Delsarte–Yudin bounds for 60 axes on ℝP² with the frame potential (1 − r²)^(9/2)

N = 60 undirected axes in ℝ³ act as classical particles. Two at an angle θ have the distance r = sin θ. The energy E sums (1 − r²)^(9/2) over all 1770 pairs, and E₀ is its minimum. Particles may coincide.

Bounds, including those on the energy's second difference in N, are rounded outwards (lower ones down, upper ones up). Gaps and the slack on the trial come from the printed bounds.

With t = cos²θ, a pair has f(t) = t^(9/2). The zonal polynomials of ℝP² are P₁ = (3t − 1)/2, P₂ = (35t² − 30t + 3)/8, P₃ = (231t³ − 315t² + 105t − 5)/16, P₄ = (6435t⁴ − 12012t³ + 6930t² − 1260t + 35)/128, P₅ = (46189t⁵ − 109395t⁴ + 90090t³ − 30030t² + 3465t − 63)/256, … By the addition theorem, each structure factor S_k = 1 + (1/30) Σ_pairs P_k(t) is a sum of squares. For h = Σ c_k P_k,
E = 1800 c₀ − 30 h(1) + Σ_pairs (f − h) + 30 Σ_(k≥1) c_k S_k,
so E₀ ≥ 1800 c₀ − 30 h(1) if h ≤ f and c₁, c₂, … ≥ 0. Numerically f = 0.100 + 0.375 P₁ + 0.338 P₂ + 0.152 P₃ + 0.0332 P₄ + 0.00205 P₅ − 0.000111 P₆ + (1.61×10⁻⁵) P₇ − (3.52×10⁻⁶) P₈ + … The negative P₆ term rules out h = f.

Linear programs find h, and interval arithmetic proves h ≤ f. The dual optimum (uncertified) gives a particle w partners at each contact point t, and its first negative S_k shows the least degree worth trying next.
degree | t (w) with w ≥ 0.01 | f(t) | lower bound | next S_k ≤ −0.002 (k ≤ 30) | seconds
1 | 0.322 (59) | 0.006 | 10 | S₂ = −21 | 0.04
2 | 0 (26.2), 0.579 (32.8) | 0, 0.086 | 84.1 | S₃ = −17 | 0.04
3 | 0.111 (38.4), 0.714 (20.6) | 5×10⁻⁵, 0.22 | 136.2 | S₄ = −15 | 0.09
4 | 0 (16.7), 0.278 (28.1), 0.789 (14.2) | 0, 0.003, 0.344 | 149.198 | S₅ = −12 | 0.05
5 | 0 (14.6), 0.22 (25.9), 0.689 (16.6), 1 (1.9) | 0, 0.001, 0.187, 1 | 149.9412 | S₇ = −3.9 | 0.06
7 | 0.008 (16.3), 0.234 (24.7), 0.695 (16.2), 1 (1.8) | 4×10⁻¹⁰, 0.001, 0.195, 1 | 149.9503 | S₈ = −3.0 | 0.06
9 | 0.004 (14.9), 0.177 (13.8), 0.287 (12.8), 0.701 (15.8), 1 (1.8) | 2×10⁻¹¹, 0.0004, 0.004, 0.202, 1 | 149.9526 | S₁₄ = −0.75 | 0.07
14 | 0 (7.3), 0.009 (7.6), 0.179 (14), 0.289 (12.5), 0.701 (15.8), 1 (1.8) | 0, 6×10⁻¹⁰, 0.0004, 0.004, 0.202, 1 | 149.9526 | S₁₅ = −0.033 | 0.09
30 | 0 (7.4), …, 0.215 (1), 0.289 (12.2), 0.701 (15.8), 1 (1.8) | 0, …, 0.001, 0.004, 0.202, 1 | 149.9526 | – | 0.1

The best of 100 descents puts the particles on 38 sites, to within r = 0.02: 22 sites holding 2 and 16 sites holding 1. Between sites t runs from 8×10⁻⁶ to 0.956. Its S_k start 2×10⁻⁷, 6×10⁻⁸, 4.4×10⁻⁶, 6.1×10⁻⁶, 0.0025, 6.2, 0.29, 0.78. Its verified energy gives 149.9526 ≤ E₀ ≤ 149.9795. Random positions average 177.00, so the correlation energy (the amount that the upper bound saves) is 27.02. Relative to the correlation energy, the gap is 518% at degree 1, 244% at 2, 51% at 3, 2.9% at 4, 0.14% at 5, 0.11% at 7, 0.10% at 9, 0.10% at 14 and 0.10% at 30.

A short certificate is exactly
h = 0.09997 + 0.37491 P₁ + 0.33743 P₂ + 0.1523 P₃ + 0.03319 P₄ + 0.00211 P₅ + 0.00008 P₇,
with h ≤ f proved on 13 subintervals. It has h(1) = 0.99999 against f(1) = 1, so E₀ ≥ 149.9463. Its slack on the trial is 0.0332. From unrounded values, the S_k supply 2.6% of that. The table shares out the rest, assigning the trial's pairs to the nearest local minimum of f − h.
t | P₁, P₂, P₃, P₄, P₅, P₇ | f | h | pairs | share of slack
0.017 | −0.475, 0.313, −0.207, 0.121, −0.048, 0.067 | 1×10⁻⁸ | −0.000003 | 590 | 6.5%
0.23 | −0.155, −0.256, 0.331, −0.128, −0.136, −0.126 | 0.001342 | 0.001341 | 636 | 13.7%
0.694 | 0.541, −0.12, −0.415, −0.188, 0.197, 0.043 | 0.193249 | 0.193246 | 459 | 35.6%
1 | 1, 1, 1, 1, 1, 1 | 1.000000 | 0.999990 | 85 | 41.6%

The same h gives E₀ ≥ 0.049985N² − 0.499995N for every N.
N | lower | trial's sites × occupancy | upper
58 | 139.1498 | 22×2 + 14×1 | 139.1814
59 | 144.4980 | 21×2 + 17×1 | 144.5308
60 | 149.9463 | 22×2 + 16×1 | 149.9795
61 | 155.4944 | 22×2 + 17×1 | 155.5283
62 | 161.1426 | 22×2 + 18×1 | 161.1766
With the best bounds for 60, this puts E₀(61) − 2E₀(60) + E₀(59) between 0.03 and 0.16.

Must particles come close? If all pairs have r ≥ r₀, h ≤ f is only needed there, and degree 30 gives E ≥ 149.9549 for r₀ = 0.05, E ≥ 149.9620 for r₀ = 0.1 and E ≥ 149.9820 for r₀ = 0.2. The last exceeds the upper bound, so every ground state has a pair with r < 0.2.